A sum of squares for free fermions on a star with three arms

The c are fermion operators, and n = c†c. There are N particles. Enclose the lowest eigenvalue E₀ of
  (a) H = −(c†₁c₂ + c†₁c₃ + c†₁c₄ + h.c.); N = 2
  (b) H = 3n₁ − (c†₁c₂ + c†₁c₃ + c†₁c₄ + h.c.); N = 2

Bounds are rounded outwards (lower ones down, upper ones up). Unless stated otherwise, percentages come from the rounded numbers as printed.

(a) The aim is to write the energy as a constant plus squares A†A, whose means cannot be negative. H is unchanged by complex conjugation and the site permutations (2 3 4) and (2 3). Average the ground state over the group that these generate, and write ≃ between operators that then have equal means. Then H ≃ −6c†₁c₂. Take
  A₁ = 5c₁ − 3c₂ − 3c₃ − 3c₄
    A₁†A₁ = 25n₁ + 9n₂ + 9n₃ + 9n₄ − (15c†₁c₂ + 15c†₁c₃ + 15c†₁c₄ − 9c†₂c₃ − 9c†₂c₄ − 9c†₃c₄ + h.c.) ≃ 25n₁ + 27n₂ − 90c†₁c₂ + 54c†₂c₃
  A₂ = 5c†₁ + 3c†₂ + 3c†₃ + 3c†₄
    A₂†A₂ = 52 − 25n₁ − 9n₂ − 9n₃ − 9n₄ − (15c†₁c₂ + 15c†₁c₃ + 15c†₁c₄ + 9c†₂c₃ + 9c†₂c₄ + 9c†₃c₄ + h.c.) ≃ 52 − 25n₁ − 27n₂ − 90c†₁c₂ − 54c†₂c₃
Let W = A₁†A₁ + A₂†A₂, and compare it with the energy term by term:
operator | coefficient in W | in 30H
c†₁c₂ | −90 − 90 = −180 | −180
n₁ | 25 − 25 = 0 | 0
n₂ | 27 − 27 = 0 | 0
c†₂c₃ | 54 − 54 = 0 | 0
1 | 52 | 0
So 30H ≃ W − 52. As ⟨W⟩ ≥ 0, E₀ ≥ −26/15 ≥ −1.7334.

For an upper bound, take the state (unnormalized; a ket lists its sites' occupations, and its own creation operators stand in the order of those sites):
  4|1100⟩ − 3|1010⟩ − |1001⟩ − 4|0110⟩ − 3|0101⟩ + |0011⟩ on sites 1, 2, 3 and 4, with ⟨c†₁c₂⟩ = ⟨c†₁c₃⟩ = ⟨c†₁c₄⟩ = 15/52
This gives −6·(15/52) = −45/26 from the hopping. So ⟨H⟩ = −45/26 ≤ −1.7307.

Hence −1.7334 ≤ E₀ ≤ −1.7307, a gap of 0.16% of the energy that the trial state gains by hopping (1.731). Numerically (uncertified) E₀ ≈ −1.73205, so the lower bound has 50% of the slack. Of the unrounded lower bound's slack in the ground state, in shares rounded to add up, the squares in turn hold 50%, 50%.

(b) Average as before. Then H ≃ 3n₁ − 6c†₁c₂. Take
  A₁ = 4c₁ − c₂ − c₃ − c₄
    A₁†A₁ = 16n₁ + n₂ + n₃ + n₄ − (4c†₁c₂ + 4c†₁c₃ + 4c†₁c₄ − c†₂c₃ − c†₂c₄ − c†₃c₄ + h.c.) ≃ 16n₁ + 3n₂ − 24c†₁c₂ + 6c†₂c₃
  A₂ = c†₁ + c†₂ + c†₃ + c†₄
    A₂†A₂ = 4 − n₁ − n₂ − n₃ − n₄ − (c†₁c₂ + c†₁c₃ + c†₁c₄ + c†₂c₃ + c†₂c₄ + c†₃c₄ + h.c.) ≃ 4 − n₁ − 3n₂ − 6c†₁c₂ − 6c†₂c₃
Let W = A₁†A₁ + A₂†A₂:
operator | in W | in 5H
c†₁c₂ | −24 − 6 = −30 | −30
n₁ | 16 − 1 = 15 | 15
n₂ | 3 − 3 = 0 | 0
c†₂c₃ | 6 − 6 = 0 | 0
1 | 4 | 0
So 5H ≃ W − 4. Thus E₀ ≥ −4/5 = −0.8.

For an upper bound, fill the orthogonal orbitals (1, 1, 2, 1) and (−1, −3, 4, −4). Then γᵢⱼ = ⟨c†ᵢcⱼ⟩ is the sum of vᵢvⱼ/|v|² over the orbitals v, so γ₁₁ = 1/6, γ₂₂ = 5/14, γ₃₃ = 20/21, γ₄₄ = 11/21, γ₁₂ = 3/14, γ₁₃ = 4/21, γ₁₄ = 5/21. This gives −2·(3/14) − 2·(4/21) − 2·(5/21) = −9/7 from the hopping and 3·(1/6) = 1/2 from the site terms. So ⟨H⟩ = −11/14 ≤ −0.7857.

Hence −0.8 ≤ E₀ ≤ −0.7857, a gap of 1.1% of the energy that the trial state gains by hopping (1.286). Numerically E₀ ≈ −0.7913, so the lower bound has 61% of the slack. The squares hold 17%, 83%.